Slicing a valley into transverse oscillators

(a) A particle in two dimensions has H = −∇² + V with V = x⁴ − 4x³ + 36(y − x)² (ħ²/2m = 1). E₀ is its lowest energy. Bound E₀ from below by solving for y at fixed x, and from above by a trial state.
(b) As in (a), with V = 3x⁴ − 4x³ + 36(y − x)².
(c) As in (a), with V = 4x⁴ − 4x³ + 36(y − x)².

Bounds are rounded outwards (lower ones down, upper ones up). Gaps and percentages come from the rounded numbers as printed.

(a) At fixed x the y oscillator has energy at least 6. So E₀ is at least the lowest level of a particle on the line, for which now V = x⁴ − 4x³ + 6. For real W(x), integrating ‖ψ′ + Wψ‖² by parts gives H = A†A + U, with A = d/dx + W and U = V + W′ − W². As A†A ≥ 0, E₀ ≥ inf U, and a number lies under U if the difference can be written with no negative term.

With W = ax², U = (1 − a²)x⁴ − 4x³ + 2ax + 6, and inf U is largest near a = 0.0370. For W = x²/10,
  W′ = x/5 and W² = x⁴/100
  U = 99x⁴/100 − 4x³ + x/5 + 6
  U + 43/2 = 99x⁴/100 − 4x³ + x/5 + 55/2 = (x − 3)²[(99/100)(x + 97/99)² + 3859/4950] + (x − 86/25)² + 241/2500 ≥ 0
so E₀ ≥ −43/2 = −21.5.

With W = bx² + a, U = (1 − b²)x⁴ − 4x³ − 2abx² + 2bx + 6 − a², and inf U is largest near a = −4.86 and b = 0.565. For W = x²/2 − 9/2,
  W′ = x and W² = x⁴/4 − 9x²/2 + 81/4
  U = 3x⁴/4 − 4x³ + 9x²/2 + x − 57/4
  U + 145/8 = 3x⁴/4 − 4x³ + 9x²/2 + x + 31/8 = (3/4)(x² − 8x/3 − 4/5)² + (11/30)(x − 3)² + 19/200 ≥ 0
so E₀ ≥ −145/8 > −18.13.

With W = kx² + bx + a, U = (1 − k²)x⁴ − (2bk + 4)x³ − (2ak + b²)x² + (2k − 2ab)x − a² + b + 6, and inf U is largest near a = −3.81, b = −1.51 and k = 0.950. For W = 9x²/10 − 7x/5 − 37/10,
  W′ = 9x/5 − 7/5 and W² = 81x⁴/100 − 63x³/25 − 47x²/10 + 259x/25 + 1369/100
  U = 19x⁴/100 − 37x³/25 + 47x²/10 − 214x/25 − 909/100
  U + 853/50 = (x − 3)²[(19/100)(x − 17/19)² + 283/950] + (1/2)(x − 14/5)² ≥ 0
so E₀ ≥ −853/50 = −17.06.

Upper bound, in the plane. Under ψ², let x and y − κx be independent Gaussians with variances α and β, and means x₀ and 0. The Gaussian has ⟨H⟩ = 1/(4α) + 1/(4β) + κ²/(4β) + x₀⁴ − 4x₀³ + 6x₀²α − 12x₀α + 3α² + 36β + (1 − κ)²(36x₀² + 36α), and α = 1/8, β = 1/8, κ = 1 and x₀ = 3 give E₀ ≤ 2 + 2 + 2 − 1581/64 + 9/2 = −909/64 < −14.20.

So −17.06 ≤ E₀ ≤ −14.20, a gap of 24% of the zero-point energy (11.8). Numerically (uncertified) E₀ ≈ −15.199. On the same scale the lower bounds −21.50, −18.13 and −17.06 miss it by 53%, 25% and 16%, and the upper by 8.5%. The problem on the line has its level near −16.856, so slicing causes 89% of the best lower bound's miss.

(b) At fixed x the y oscillator has energy at least 6. So E₀ is at least the lowest level of a particle on the line, for which now V = 3x⁴ − 4x³ + 6.

With W = ax², U = (3 − a²)x⁴ − 4x³ + 2ax + 6, and inf U is largest near a = 0.549. For W = x²,
  W′ = 2x and W² = x⁴
  U = 2x⁴ − 4x³ + 2x + 6
  U − 11/2 = 2x⁴ − 4x³ + 2x + 1/2 = 2(x² − x − 1/2)² ≥ 0
so E₀ ≥ 11/2 = 5.5.

Upper bound, in the plane. The Gaussian has ⟨H⟩ = 1/(4α) + 1/(4β) + κ²/(4β) + 3x₀⁴ − 4x₀³ + 18x₀²α − 12x₀α + 9α² + 36β + (1 − κ)²(36x₀² + 36α), and α = 1/4, β = 5/48, κ = 5/6 and x₀ = 1/3 give E₀ ≤ 1 + 12/5 + 5/3 − 7/144 + 15/4 + 13/36 = 2191/240 < 9.13.

So 5.50 ≤ E₀ ≤ 9.13, a gap of 37% of the zero-point energy (9.85). Numerically (uncertified) E₀ ≈ 8.854. On the same scale the lower bound misses it by 34%, and the upper by 2.8%. The problem on the line has its level near 6.786, so slicing causes 62% of the best lower bound's miss.

(c) At fixed x the y oscillator has energy at least 6. So E₀ is at least the lowest level of a particle on the line, for which now V = 4x⁴ − 4x³ + 6.

With W = ax, U = 4x⁴ − 4x³ − a²x² + a + 6, and inf U is largest near a = 0.726. For W = x,
  W′ = 1 and W² = x²
  U = 4x⁴ − 4x³ − x² + 7
  U − 47/8 = 4x⁴ − 4x³ − x² + 9/8 = 4(x² − x/2 − 3/8)² + (x − 3/4)² ≥ 0
so E₀ ≥ 47/8 > 5.87.

With W = bx + a, U = 4x⁴ − 4x³ − b²x² − 2abx − a² + b + 6, and inf U is largest near a = −0.518 and b = 1.31. For W = x − 1/2,
  W′ = 1 and W² = x² − x + 1/4
  U = 4x⁴ − 4x³ − x² + x + 27/4
  U − 13/2 = 4x⁴ − 4x³ − x² + x + 1/4 = 4(x² − x/2 − 1/4)² ≥ 0
so E₀ ≥ 13/2 = 6.5.

Upper bound, in the plane. The Gaussian has ⟨H⟩ = 1/(4α) + 1/(4β) + κ²/(4β) + 4x₀⁴ − 4x₀³ + 24x₀²α − 12x₀α + 12α² + 36β + (1 − κ)²(36x₀² + 36α), and α = 1/5, β = 1/10, κ = 4/5 and x₀ = 1/5 give E₀ ≤ 5/4 + 5/2 + 8/5 + 104/625 + 18/5 + 216/625 = 4731/500 < 9.47.

So 6.50 ≤ E₀ ≤ 9.47, a gap of 31% of the zero-point energy (9.70). Numerically (uncertified) E₀ ≈ 9.274. On the same scale the lower bounds 5.87 and 6.50 miss it by 35% and 29%, and the upper by 2.0%. The problem on the line has its level near 7.256, so slicing causes 73% of the best lower bound's miss.